The two lowest ³P° levels of Li⁺, with all forces screened at κ = 0.08

Two electrons move in continuous space around a fixed nucleus of charge 3. In atomic units,
H = p₁²/2 + p₂²/2 − 3exp(−0.08r₁)/r₁ − 3exp(−0.08r₂)/r₂ + exp(−0.08r₁₂)/r₁₂.
The ³P° sector has L = 1, odd parity and antisymmetry in the positions of 1 and 2. Its continuum starts at E∞, the screened 1s energy of Li²⁺. Enclose its lowest levels E₁ ≤ E₂, relative to the binding energies Bₖ = E∞ − Eₖ, taking the bound on E₃ from a homotopy.

Bounds and the final ranges are rounded outwards (lower ends down, upper ends up), but Ritz values along the path to the nearest. Gaps, shortfalls and margins come from the printed numbers, unless stated otherwise.

The start. Dropping exp(−0.08r₁₂)/r₁₂ leaves H(0), two electrons in −3exp(−0.08r)/r. Counting nodes in interval arithmetic gives −4.26471765 ≤ E∞ ≤ −4.26471764. Every other orbital lies above −0.91, and twice that exceeds E∞, so below E∞ one electron stays in 1s. Screening raises a level by between 0 and 0.24:
orbital | Coulomb | screened ≥ | Coulomb + 0.24
2p | −1.12500 | −0.90025 | −0.88500
3p | −0.50000 | −0.29588 | −0.26000
4p | −0.28125 | −0.10258 | −0.04125
5p | −0.18000 | −0.02962 | 0.06000
6p | −0.12500 | −0.00410 | 0.11500
Adding E∞, the lowest ³P° levels of H(0) are at least −5.1650 (1s2p), −4.5606 (1s3p), −4.3673 (1s4p), −4.2944 (1s5p) and −4.2689 (1s6p).

The homotopy. H(t) = H(0) + t exp(−0.08r₁₂)/r₁₂ increases with t, so a lower bound on a level holds for all later t. Each step picks a t at which level j is still under the known bound ρ on level j + 1, and bounds level j by Temple's inequality, Eⱼ ≥ ⟨H⟩ − σ²/(ρ − ⟨H⟩), for a function of 129 terms with variance σ². It starts from H(0)'s level 5, and rounds each bound down:
t | known | ⟨H(t)⟩ | σ² | new
0.8 | E₅ ≥ −4.2689 | −4.26968 | 6.40e-7 | E₄ ≥ −4.2706
1 | E₄ ≥ −4.2706 | −4.28907 | 2.87e-6 | E₃ ≥ −4.2893
So the index falls from 5 to 3, and that level's Ritz value at t = 1 is −4.2891.

The lowest Ritz values along the path, in the homotopy's space of 129 terms:
t | E₁ | E₂ | E₃ | E₄
0 | −5.1650 | −4.5606 | −4.3673 | −4.2943
0.25 | −5.0199 | −4.5043 | −4.3429 | −4.2844
0.5 | −4.8846 | −4.4534 | −4.3217 | −4.2765
0.75 | −4.7597 | −4.4080 | −4.3038 | −4.2706
1 | −4.6462 | −4.3682 | −4.2891 | −4.2667

Temple and Lehmann. Take the bound on E₃ as ρ = −4.2893. No level lies between E₂ and ρ, so (H − E₂)(H + 4.2893) ≥ 0. Any ψ with ⟨H⟩ < −4.2893 and variance σ² then gives E₂ ≥ ⟨H⟩ − σ²/(−4.2893 − ⟨H⟩). Temple's bound uses the second Rayleigh–Ritz function, and Lehmann's the function that maximizes the right-hand side, among
ψ = [w₂P(Ω) + w₁P(Ω − 2)] exp(−3r₁ − 0.87r₂) + w₂P(Ω − 2) exp(−4.5r₁ − 4.5r₂) − (1 ↔ 2),
where wⱼ = xⱼ + iyⱼ, and each P(n) is any polynomial of degree n in r₁, r₂, r₁₂ (absent for n < 0). The table gives the Ritz upper bound, that function's variance, the two lower bounds, and the gap from Lehmann to Ritz.
Ω | terms | Ritz | σ² | Temple | Lehmann | gap/B₂ | seconds
1 | 4 | −4.3343 | 0.0268 | −4.93 | −4.68 | 3.3 | 0.02
2 | 12 | −4.3626 | 0.0124 | −4.54 | −4.434 | 0.69 | 0.07
3 | 28 | −4.3676 | 0.00201 | −4.394 | −4.3761 | 0.082 | 0.1
4 | 55 | −4.3681 | 4.50e-4 | −4.3739 | −4.3699 | 0.017 | 0.2
5 | 96 | −4.368231 | 5.68e-5 | −4.36896 | −4.36843 | 0.0019 | 0.7
6 | 154 | −4.3682365 | 5.60e-6 | −4.368308 | −4.368259 | 2.2e-4 | 2
Interval arithmetic certifies −4.368259 ≤ E₂ ≤ −4.3682365, and the upper bound gives the scale B₂ ≈ 0.1035.

A certificate of 9 terms:
ψ = (1 − 0.49r₂ + 0.1r₁₂ + 0.11r₂² − 0.012r₁r₂ + 0.012r₁r₁₂ − 0.023r₁₂² − 0.026r₂³ + 0.0022r₂r₁₂²) w₂ exp(−3r₁ − 0.87r₂) − (1 ↔ 2)
has ⟨H⟩ ≈ −4.3668 and σ² ≈ 0.00170. Subtracting 0.00170/0.0775 gives E₂ ≥ −4.389, which is 0.20 B₂ short of the upper bound. Refitting without each term in turn, with unrounded coefficients, multiplies the shortfall by 4.9, 3.3, 2.0, 1.8, 1.1, 1.1, 1.6, 4.0, 1.3.

Where the slack in E₂ is. By quadrature, each range of the larger distance holds these shares of the Ritz function's probability and variance:
max(r₁, r₂) | probability at Ω = 5 | σ² at Ω = 2 | σ² at Ω = 5
below 0.2 | < 0.1% | 9.2% | 17.4%
0.2 to 1 | 1.8% | 57.5% | 47.9%
1 to 6 | 41.0% | 28.1% | 27.2%
6 to 20 | 57.2% | 5.2% | 7.5%
above 20 | < 0.1% | < 0.1% | < 0.1%

Level 1. The lower bound on E₂, rounded down, now serves as ρ = −4.369, with
ψ = [w₂P(Ω) + w₁P(Ω − 2)] exp(−3r₁ − 1.7r₂) + w₂P(Ω − 2) exp(−4.5r₁ − 4.5r₂) − (1 ↔ 2).
Ω | terms | Ritz | σ² | Temple | Lehmann | gap/B₁ | seconds
0 | 1 | −4.472 | 0.288 | −7.3 | −7.3 | 7.4 | 0.02
1 | 4 | −4.615 | 0.0709 | −4.91 | −4.76 | 0.38 | 0.03
2 | 12 | −4.6425 | 0.0222 | −4.724 | −4.6516 | 0.024 | 0.1
3 | 28 | −4.6458 | 0.00376 | −4.660 | −4.6469 | 0.0029 | 0.2
4 | 55 | −4.64614 | 3.99e-4 | −4.6476 | −4.64626 | 3.1e-4 | 0.4
5 | 96 | −4.646175 | 4.12e-5 | −4.64633 | −4.646189 | 3.7e-5 | 1
6 | 154 | −4.6461775 | 3.19e-6 | −4.646190 | −4.6461790 | 3.9e-6 | 2
At Ω = 2, by the unrounded values, Lehmann gives up about 0.0042 in ⟨H⟩ to cut σ² from 0.0222 to 0.00355. So −4.6461790 ≤ E₁ ≤ −4.6461775, and the upper bound gives the scale B₁ ≈ 0.3815.

A certificate of 8 terms:
ψ = (1 + 0.44r₂ + 0.21r₁₂ − 0.13r₁r₂ + 0.13r₁r₁₂ − 0.03r₁₂² + 0.13r₂³) w₂ exp(−3r₁ − 1.7r₂) + (0.011r₁₂) w₁ exp(−3r₁ − 1.7r₂) − (1 ↔ 2)
has ⟨H⟩ ≈ −4.64513 and σ² ≈ 0.00157. Subtracting 0.00157/0.27613 gives E₁ ≥ −4.6509, which is 0.012 B₁ short of the upper bound. Refitted without each term in turn, the shortfall grows by factors of 49, 12, 5.6, 2.5, 2.5, 1.9, 21, 1.1.

Uncertified moments of three trial functions for E₁, where a cusp is the mean logarithmic slope of ψ at contact:
function | Ritz, Ω = 2 | Lehmann, Ω = 2 | Ritz, Ω = 6
⟨r₁⟩ = ⟨r₂⟩ | 1.375 | 1.299 | 1.437
⟨r₁₂⟩ | 2.343 | 2.198 | 2.464
⟨1/r₁₂⟩ | 0.5177 | 0.5484 | 0.5028
cusp in r₁ (Kato's value: −3) | −3.009 | −3.000 | −3.000

What the starting level buys:
start at t = 0 | steps in t | E₃ ≥ | margin over E₂'s upper bound, in B₂
E₃ ≥ −4.3673 | none | −4.3673 | 0.0090
E₄ ≥ −4.2944 | 0.875 | −4.2977 | 0.68
E₅ ≥ −4.2689 | 0.8, 1 | −4.2893 | 0.76

What follows. One unit of energy is about 27.211 eV, and the approximate values come from the lower ends. The last 2 columns show how far each lower bound falls short of the best upper one, divided by that level's scale.
k | Bₖ | ≈ Bₖ in eV | H(0) | Lehmann
1 | 0.3814598 to 0.3814614 | 10.4 | 1.4 | 3.9e-6
2 | 0.1035188 to 0.1035414 | 2.82 | 1.9 | 2.2e-4
The third ³P° level is bound by at most 0.025.